Ground-state bootstrap of a star of quartic oscillators

On the whole of ℝ⁴, with ħ = 1, H = ½(p_x² + p_y² + p_z² + p_w²) + V and
  V = 0.5(x² + y² + z² + w²) + 0.25(x⁴ + y⁴ + z⁴ + w⁴) + [(x² − w²)² + (x² − y²)² + (x² − z²)²].
Bound the ground energy E₀ on both sides.

Bounds, including derived ones, are rounded outwards (lower ones down, upper ones up). Widths, growth factors and percentages come from the printed numbers, and keep two significant digits.

Expanded, V = 3.25x⁴ − 2x²y² − 2x²z² − 2x²w² + 1.25y⁴ + 1.25z⁴ + 1.25w⁴ + 0.5x² + 0.5y² + 0.5z² + 0.5w². The ground state is invariant under w → −w, z → −z, y → −y, x → −x, (z, w) → (w, z) and (y, z) → (z, y). The partial derivatives of V are
  V_x = 13x³ − 4xy² − 4xz² − 4xw² + x
  V_y = −4x²y + 5y³ + y
  V_z = −4x²z + 5z³ + z
  V_w = −4x²w + 5w³ + w
Stationarity, ⟨[H, O]⟩ = 0, gives
  O = xp_x: ⟨p_x²⟩ = 13⟨x⁴⟩ − 4⟨x²y²⟩ − 4⟨x²z²⟩ − 4⟨x²w²⟩ + ⟨x²⟩
  O = yp_y: ⟨p_y²⟩ = −4⟨x²y²⟩ + 5⟨y⁴⟩ + ⟨y²⟩
So E₀ = ⟨ε⟩, with ε = 9.75x⁴ − 6x²y² − 6x²z² − 6x²w² + 3.75y⁴ + 3.75z⁴ + 3.75w⁴ + x² + y² + z² + w².

Every state has ⟨O†O⟩ ≥ 0, and the ground state also has ⟨O†[H, O]⟩ ≥ 0, as O cannot lower its energy. For O = ∂_x + W, with a polynomial W, these are ⟨P⟩ ≥ 0 and ⟨N⟩ ≥ 0, where
  P = xV_x + W² − W_x, N = ½V_xx − 2WV_x + 0.5|∇W|², and likewise in the other variables.

From below:
  O = ∂_x + 1.2x: P₁ = 13x⁴ − 4x²y² − 4x²z² − 4x²w² + 2.44x² − 1.2
  O = ∂_y + 1.2y: P₂ = −4x²y² + 5y⁴ + 2.44y² − 1.2
  O = ∂_z + 1.2z: P₃ = −4x²z² + 5z⁴ + 2.44z² − 1.2
  O = ∂_w + 1.2w: P₄ = −4x²w² + 5w⁴ + 2.44w² − 1.2
  ε − 0.5P₁ − 0.5P₂ − 0.5P₃ − 0.5P₄ = 3.25x⁴ − 2x²y² − 2x²z² − 2x²w² + 1.25y⁴ + 1.25z⁴ + 1.25w⁴ − 0.22x² − 0.22y² − 0.22z² − 0.22w² + 2.4
This equals 2.17 + vᵀGv, where the positive pivots of G's Gaussian elimination show that it is a sum of squares:
  v = (w², z², y², x², 1), G = [1.25, 0, 0, −1, −0.11; 0, 1.25, 0, −1, −0.11; 0, 0, 1.25, −1, −0.11; −1, −1, −1, 3.25, −0.11; −0.11, −0.11, −0.11, −0.11, 0.23], pivots ≈ 1.3, 1.3, 1.3, 0.85, 0.036
Hence E₀ ≥ 2.17.

From above:
  O = ∂_x + 5.4x: N₅ = −140.4x⁴ + 43.2x²y² + 43.2x²z² + 43.2x²w² + 8.7x² − 2y² − 2z² − 2w² + 15.08
  O = ∂_y + 3.4y: N₆ = 27.2x²y² − 34y⁴ − 2x² + 0.7y² + 6.28
  O = ∂_z + 3.4z: N₇ = 27.2x²z² − 34z⁴ − 2x² + 0.7z² + 6.28
  O = ∂_w + 3.4w: N₈ = 27.2x²w² − 34w⁴ − 2x² + 0.7w² + 6.28
  −ε − 0.1N₅ − 0.2N₆ − 0.2N₇ − 0.2N₈ = 4.29x⁴ − 3.76x²y² − 3.76x²z² − 3.76x²w² + 3.05y⁴ + 3.05z⁴ + 3.05w⁴ − 0.67x² − 0.94y² − 0.94z² − 0.94w² − 5.276
This equals −7.4 + vᵀGv:
  v = (w², z², y², x², 1), G = [3.05, 0, 0, −1.88, −0.47; 0, 3.05, 0, −1.88, −0.47; 0, 0, 3.05, −1.88, −0.47; −1.88, −1.88, −1.88, 4.29, −0.335; −0.47, −0.47, −0.47, −0.335, 2.124], pivots ≈ 3.1, 3.1, 3.1, 0.81, 0.12
Hence E₀ ≤ 7.4.

Give weight 1 to x, y, z and w and weight 2 to each momentum. Both conditions, for all O up to a total weight, and stationarity, for products of two such O, form a semidefinite program in the moments. Its least and greatest ⟨H⟩ bound E₀, and its duals are checked exactly. The width between the bounds is relative to the zero-point energy, E₀ − min V ≈ 3.31.

constraints | free moments | lower | upper | width | seconds
⟨V⟩ with position moments only | 6 | 0 | none | — | 0.03
weight 2, without ⟨O†[H, O]⟩ ≥ 0 | 6 | 2.20 | none | — | 0.1
weight 2 (19 operators) | 6 | 2.20 | 6.80 | 1.4 | 0.1
weight 3 (55 operators) | 15 | 3.292 | 3.47 | 0.054 | 0.4
weight 4 (140 operators) | 31 | 3.30719 | 3.3123 | 0.0015 | 1
weight 5 (316 operators) | 61 | 3.3075267 | 3.307562 | 1.1×10⁻⁵ | 4
weight 6 (660 operators) | 112 | 3.30753170 | 3.30753198 | 8.5×10⁻⁸ | 22

Trial states give E₀ ≤ 3.321 (Hartree product) and E₀ ≤ 3.3075333 (15 oscillator states a variable). The bootstrap's upper bound passes the first at weight 4.

With constraints left out at weight 4, each bound's distance from the opposite end of the best interval, [3.30753170, 3.30753198], grows by the factor in brackets:

restriction | lower | upper
no O above weight 2 mixes variables | 3.218 (×260) | 3.60 (×61)
no O above weight 2 mixes three variables | 3.30719 (×1.0) | 3.3129 (×1.1)
⟨O†O⟩ only without momenta | 2.41 (×2600) | 3.73 (×89)
⟨O†[H, O]⟩ ≥ 0 only to weight 3, stationarity kept | 3.292 (×45) | 3.47 (×34)
⟨O†O⟩ only to weight 3 | 3.294 (×40) | 3.372 (×14)

The same constraints bound other means. The further columns are uncertified.

mean of | certified at weight 4 | a loose optimum at weight 2, without ⟨O†[H, O]⟩ ≥ 0 | Hartree product state
x² | [0.2226, 0.2250] | 0.42 | 0.22
y² | [0.2647, 0.2661] | 0.42 | 0.26
x²y² | [0.0634, 0.0647] | 0.18 | 0.058
z²w² | [0.0704, 0.0716] | 0.18 | 0.069
x⁴ | [0.1318, 0.1329] | 0.18 | 0.13
p_x² | [1.1735, 1.1789] | 0.60 | 1.18

The covariance of x² and y² is in [0.0035, 0.0058], so they are correlated. O = y + 0.07x²y − 0.09y³ + 0.01yz² + 0.01yw² has zero mean, ⟨O[H, O]⟩ ≤ 0.456 and ⟨O²⟩ ≥ 0.2432, so E₁ − E₀ ≤ 1.875 (diagonalization gives 1.864). A Gaussian with variances 0.2, 0.25, 0.25 and 0.25 gives E₀ ≤ 3.3932, above the best upper bound by 2.6% of the zero-point energy.